A moment bootstrap for the t–J model on the square lattice of columnar dimers at n = 5/6

Spin-½ electrons move on an infinite two-dimensional lattice with sites A and B in each cell, and the operators c are projected so that no site is doubly occupied. Each cell's bonds, with the far end's cell offset in brackets, are of three types:
  α (dimers): A–B, with t = 1, J = 1.5
  β (between dimers): B–A(1,0), with t = 0.3, J = 0.14
  γ (between dimers): A–A(0,1), B–B(0,1), with t = 0.3, J = 0.14
Each site has four bonds.

  H = Σ_bonds [−t T_ij + J(S_i·S_j − (1/4) n_i n_j)],

with T_ij = Σ_σ (c†_iσ c_jσ + h.c.), n_i = n_i↑ + n_i↓ and S_i the spin at i. There are n = 5/6 electrons per site, or 5/3 per cell, and e is the ground-state energy per site. Which families of operators raise the lower bound on e most?

Bounds on e are rounded outwards (lower ones down, upper ones up). Gaps and percentages come from the rounded bounds.

For any operators O_a, the matrix ⟨O_a† O_b⟩ is positive semidefinite. The expectation values (moments) of a ground state averaged over the symmetries of H obey this. So the least energy of all symmetric moments that do, and that have the given density, is a lower bound, which a sum of squares certifies. Sites are named by position, so B10 is site B of cell (1,0). The equation of motion
  [c↑(A11), H] = −0.3 [c↑(B01) + c↑(A10) + c↑(A12)] − c↑(B11) − 0.035 [n(B01) + n(A10) + n(A12)] c↑(A11) + 0.07([S(B01) + S(A10) + S(A12)]·σ c(A11))↑ + 0.15 n(A11) [c↑(B01) + c↑(A10) + c↑(A12)] − 0.3(S(A11)·σ [c(B01) + c(A10) + c(A12)])↑ − 0.375 n(B11) c↑(A11) + 0.75(S(B11)·σ c(A11))↑ + 0.5 n(A11) c↑(B11) − (S(A11)·σ c(B11))↑
suggests which O to try, with σ the Pauli matrices.

Positive density matrices on single bonds, kept throughout, give e ≥ −0.9567. At that optimum the amplitudes g = ⟨c†_i↑ c_j↑⟩ around a site have Σg² = 4 × 0.083² ≈ 0.028, within Pauli's limit ⟨n↑⟩(1 − ⟨n↑⟩) = 0.417 × 0.583 ≈ 0.243. Operators are taken from windows: those of radius 0 to 3, counted in bonds, around the sites B00 A10 hold 2, 8, 18 and 32 sites. Taking as O every c_i and c†_i in the largest window gains nothing at this precision. That optimum has Σg² = 4 × 0.083² ≈ 0.028. The site is empty, spin up or spin down with probabilities 0.1667, 0.41665 and 0.41665, and Cauchy–Schwarz limits Σg² to 0.1667 × 0.41665 ≈ 0.069.

Upper bounds come from trial states. Uncorrelated sites, filled at random, have energy −1/6. A Fermi sea with one fixed spin direction on each site in a tripled cell (a net spin of 0.08 per site, densities that differ by up to 0.49 on equivalent sites) gives e ≤ −0.4867. Separate strips holding 5/6 of the bonds, in matrix-product states of bond dimension 120, give e ≤ −0.7638. A gap is the distance from a lower bound to −0.7638, relative to the energy −1/6 + 0.7638 ≈ 0.5971 gained over the uncorrelated sites.

Each round now tries every remaining family and keeps the best. One-site operators fill the window of radius 2, and the others that of radius 1, which has 9 bonds. Here a pair i, j is a bond; a triple i, j, k is any three connected sites; l is two bonds from i; ñ_i = n_i − 2/3. Adjoints and all spin components are included. The 5-site ρ is the density matrix of the sites A00 B00 A01 B01 A10. A ground state also has ⟨[H, O]⟩ = 0, which is tried for number-conserving O of low degree whose equation needs no new moments. Trials above a size limit were skipped. Each entry is the rise of the rounded lower bound, in percent of the distance 0.1929 from −0.9567 to the upper bound, and 0 stands for anything under 0.05.
family | new moments at first | round 1 | round 2 | round 3 | round 4 | round 5
{n_i, S_i, c†_i c_j} | 138 | 20.6 | 0 | 0 | 0.1 | 0
c_i c_j | 24 | 0 | 0 | 0 | 0.1 | 0
ñ_i c_j | 118 | 0 | 0.4 | 1.0 | 0.9 | kept
S_i c_j | 145 | 75.4 | 4.6 | kept | kept | kept
S_i S_j | 29 | 31.9 | 0 | 0 | 0 | 0
ñ_i ñ_j | 15 | 0 | 0 | 0 | 0 | 0
c†_i c_j c_k | 1023 | 0 | 1.0 | not tried | not tried | not tried
S_i c_l | 247 | 0 | 1.0 | 1.0 | kept | kept
5-site ρ | 528 | 80.0 | kept | kept | kept | kept
⟨[H, O]⟩ = 0 | 0 | no equations | no equations | no equations | no equations | 0.3
Once 5-site ρ is in, the gain from S_i c_l grows from 0% to 1.0%. Once 5-site ρ is in, the gain from c†_i c_j c_k grows from 0% to 1.0%. Most of what S_i c_j offered in round 1 is also supplied by 5-site ρ. Most of what S_i S_j offered in round 1 is also supplied by 5-site ρ.

In the ladder each row adds to those above it. The last columns are some uncertified means at one optimum. Sums and limits use their unrounded values.
added | moments | largest matrix | seconds for this solve alone | lower bound | gap | T_ij on α | T_ij on β | S_i·S_j on β | T_ij on γ | S_i·S_j on γ | Σg² | its Cauchy–Schwarz limit
bonds only | 10 | 2 | <0.1 | −0.9567 | 32% | 0.333 | 0.333 | −0.500 | 0.333 | −0.500 | 0.028 | 0.069
c_i | 55 | 32 | <0.1 | −0.9567 | 32% | 0.333 | 0.333 | −0.500 | 0.333 | −0.500 | 0.028 | 0.069
5-site ρ | 583 | 32 | 0.8 | −0.8023 | 6.4% | 0.244 | 0.292 | −0.089 | 0.230 | −0.039 | 0.016 | 0.069
S_i c_j | 696 | 50 | 0.6 | −0.7935 | 5.0% | 0.254 | 0.248 | −0.052 | 0.220 | −0.056 | 0.014 | 0.069
S_i c_l | 952 | 74 | 2 | −0.7915 | 4.6% | 0.273 | 0.242 | −0.054 | 0.213 | −0.046 | 0.014 | 0.069
ñ_i c_j | 1109 | 92 | 3 | −0.7898 | 4.4% | 0.275 | 0.240 | −0.054 | 0.210 | −0.041 | 0.014 | 0.069
⟨[H, O]⟩ = 0 | 1109 | 92 | 2 | −0.7892 | 4.3% | 0.272 | 0.229 | −0.050 | 0.211 | −0.040 | 0.013 | 0.069
A spin with four neighbours has Σ_j S_i·S_j ≥ −1.5. In the row 'c_i', a site holds a spin with probability 0.833, which allows −1.250, yet the sum is −2.000. The later rows respect this to 0.01.

From the bound −0.7892 after round 5, leaving out c_i costs 0.0161; S_i c_j costs 0.0100; 5-site ρ costs 0.0039; S_i c_l costs 0.0023; ñ_i c_j costs 0.0023; ⟨[H, O]⟩ = 0 costs 0.0006.

The gap 0.0254 of the best bound splits among the terms of H by the difference of their uncertified means:
term | coefficient per site | mean in the bound | in the best trial state | part of the gap
T_ij on α bonds | −0.5 | 0.2717 | 0.2848 | −0.007
S_i·S_j on α bonds | 0.75 | −0.5079 | −0.5113 | −0.003
n_i n_j on α bonds | −0.1875 | 0.6914 | 0.6885 | 0.001
T_ij on β bonds | −0.15 | 0.2293 | 0.1694 | 0.009
S_i·S_j on β bonds | 0.07 | −0.0502 | −0.0200 | 0.002
n_i n_j on β bonds | −0.0175 | 0.6769 | 0.6872 | −0.0002
T_ij on γ bonds | −0.3 | 0.2109 | 0.1484 | 0.019
S_i·S_j on γ bonds | 0.14 | −0.0405 | −0.0116 | 0.004
n_i n_j on γ bonds | −0.035 | 0.6876 | 0.6837 | 0.0001

Result: −0.7892 ≤ e ≤ −0.7638, a gap of 4.3%. The best mean-field energy found, −0.4867, is too high by 0.2771 to 0.3025.